Two-sided bounds on the ionization energies of sulfur trioxide

Sulfur trioxide, SO₃, is trigonal planar, in the yz plane with one bond along z. It has S–O = 1.45 Å. Ĥ is the Coulomb Hamiltonian of 24 electrons (16 more are frozen) in 14 orbitals: 4a₁′² 3e′⁴ 5a₁′² 4e′⁴ 2a₂″² 5e′⁴ 1e″⁴ 1a₂′² of Hartree–Fock (RHF) in cc-pVDZ, and the lowest 2 of the 4 virtual combinations closest to the STO-3G space. Its rounded integrals define a finite-basis problem, not the continuum one. Energies are in eV, with totals counted from E(RHF) = −621.988 Eh. The Fock levels are 4a₁′ −42.80 (61% on O), 3e′ −38.92 (78% on O), 5a₁′ −23.85 (79% on O), 4e′ −20.15 (78% on O), 2a₂″ −20.12 (51% on O), 5e′ −16.43 (100% on O), 1e″ −15.16 (100% on O), 1a₂′ −14.42 (100% on O), 3a₂″ 2.08 (51% on S) and 6a₁′ 6.68 (60% on O). Percentages are uncertified weights of orbitals on sets of like atoms and, below, of vectors in excitations i → a of the RHF determinant (only the largest are listed).

ψ is the lowest of 861 ¹A₁ states (in C₂v). Bound the vertical ionization energies I₁ ≤ I₂ ≤ …, counted within each symmetry, to ²B₂, ²B₁ and ²A₁ states of SO₃⁺ in the same orbitals, with trial spaces of up to n + 1 holes and n particles (1h, 2h1p, …) and sharp floors under higher levels. Bounds are rounded outwards. Widths are taken from the printed bounds; other table entries, intermediate steps and diagnostics use unrounded values.

As exceptions, the intervals for I + ε and comparisons between bounds come from the printed numbers. In the tables, the Ritz value θ₁ is an upper bound, and so is rounded up.

A converged Temple bound fixes ψ's energy at −1.8945. Counted from there, Ritz values θ_j are upper bounds on I_j. Let W be the Gram matrix of their residuals, with W₁₁ = σ₁². Let β_m be level m + 1, rounded down after an untimed diagonalization and proved by a Cholesky factorization, so that I_(m+1) ≥ β_m. If θ_m < β_m, the eigenvalues of the m×m matrix θ_j δ_jk − W_jk/√((β_m − θ_j)(β_m − θ_k)) are lower bounds on I₁ to I_m (Lehmann; Temple for m = 1).

²B₂ has 4810 states, beginning with 86% 1a₂′ hole, 82% 5e′ hole, 76% 4e′ hole and 62% 1e″ 1a₂′ → 3a₂″, and β₁ = 14.41, β₂ = 17.63 and β₃ = 18.47. The bare 1a₂′ hole has θ = 14.424 + 1.895, and 44% of its variance is from 2h1p terms; its largest part is 15% 5e′ 1e″ → 3a₂″. At 3h2p, θ₁ = 12.662, θ₂ = 14.609, W₁₁ = 11.24, W₂₂ = 10.93 and |W₁₂| = 0. Temple gives I₁ ≥ 12.662 − 11.24/(14.41 − 12.662) ≈ 6.23. For m = 2 the diagonal is 12.662 − 11.24/4.968 = 10.40 and 14.609 − 10.93/3.021 = 10.99, so I₁ ≥ 10.39 and I₂ ≥ 10.99.
space | size | ms | θ₁ | σ₁ | I₁ ≥ (m = 1) | I₁ ≥ (m = 2) | I₁ ≥ (m = 3) | I₂ without β₁ | I₃ without β₂
1h | 4 | 110 | 16.32 | 11.6 | – | – | – | ≤ 18.33 | ≤ 22.05
2h1p | 74 | 120 | 14.23 | 8.20 | −348 | −34.44 | – | [−5.52, 16.26] | ≤ 19.74
3h2p | 701 | 190 | 12.67 | 3.35 | 6.23 | 10.39 | −2.26 | [10.99, 14.61] | [11.84, 17.88]
4h3p | 2626 | 6200 | 12.50 | 1.25 | 11.67 | 12.18 | 12.23 | [14.00, 14.44] | [15.52, 17.67]
At 4h3p, m = 3 is 3.1 times as tight as Temple. At 3h2p, m = 3 is 2.3 times looser than Temple.

²B₁ has 4745 states, beginning with 84% 1e″ hole, 75% 2a₂″ hole, 71% 1a₂′² → 3a₂″ and 83% 5e′ 1a₂′ → 3a₂″, and β₁ = 17.95, β₂ = 18.20 and β₃ = 19.36. The bare 1e″ hole has θ = 15.155 + 1.895, and 42% of its variance is from 2h1p terms; its largest part is 9.2% 1e″² → 3a₂″. At 3h2p, Temple gives I₁ ≥ 13.623 − 3.099²/(17.95 − 13.623) ≈ 11.40.
space | size | ms | θ₁ | σ₁ | I₁ ≥ (m = 1) | I₁ ≥ (m = 2) | I₁ ≥ (m = 3) | I₂ without β₁
1h | 2 | 57 | 17.05 | 10.4 | −104 | – | – | ≤ 22.02
2h1p | 76 | 93 | 15.27 | 8.32 | −10.49 | – | – | ≤ 19.96
3h2p | 703 | 170 | 13.63 | 3.10 | 11.40 | −346 | −29.07 | [11.52, 18.18]
4h3p | 2639 | 5300 | 13.48 | 1.17 | 13.16 | 12.85 | 13.23 | [15.61, 17.98]
At 4h3p, m = 3 is 1.3 times as tight as Temple. At 3h2p, m = 2 is 160 times looser than Temple.

²A₁ has 4840 states, beginning with 82% 5e′ hole, 76% 4e′ hole, 62% 1e″ 1a₂′ → 3a₂″ and 69% 5e′ 1e″ → 3a₂″, and β₁ = 17.63, β₂ = 18.47 and β₃ = 19.95. The bare 5e′ hole has θ = 16.429 + 1.895, and 43% of its variance is from 2h1p terms; its largest part is 9.3% 5e′ 1e″² → 3a₂″². At 3h2p, Temple gives I₁ ≥ 14.609 − 3.305²/(17.63 − 14.609) ≈ 10.99.
space | size | ms | θ₁ | σ₁ | I₁ ≥ (m = 1) | I₁ ≥ (m = 2) | I₁ ≥ (m = 3) | I₂ without β₁
1h | 5 | 58 | 18.33 | 11.1 | – | – | – | ≤ 22.05
2h1p | 79 | 60 | 16.26 | 8.34 | −34.44 | – | – | ≤ 19.74
3h2p | 705 | 110 | 14.61 | 3.31 | 10.99 | −2.26 | −7.91 | [11.84, 17.88]
4h3p | 2641 | 3400 | 14.44 | 1.28 | 13.91 | 14.00 | 14.13 | [16.90, 17.67]
At 4h3p, m = 3 is 1.7 times as tight as Temple. At 3h2p, m = 3 is 6.2 times looser than Temple.

The best bounds, including those from β, compare with Koopmans' theorem (ε is the Fock level, as rounded) as follows, for the distinct tabulated levels enclosed to within 2 eV:
state | largest part | I | width/I | Koopmans' −ε | I + ε
1 ²B₂ | 86% 1a₂′ hole | [12.23, 12.50] | 2.2% | 14.42 | [−2.19, −1.92]
1 ²B₁ | 84% 1e″ hole | [13.23, 13.48] | 1.9% | 15.16 | [−1.93, −1.68]
2 ²B₂ | 82% 5e′ hole | [14.41, 14.44] | 0.21% | 16.43 | [−2.02, −1.99]
3 ²B₂ | 76% 4e′ hole | [17.63, 17.67] | 0.23% | 20.15 | [−2.52, −2.48]
2 ²B₁ | 75% 2a₂″ hole | [17.95, 17.98] | 0.17% | 20.12 | [−2.17, −2.14]

So 3 ²B₂ lies at least 0.28 eV below 2 ²B₁, against Koopmans' order.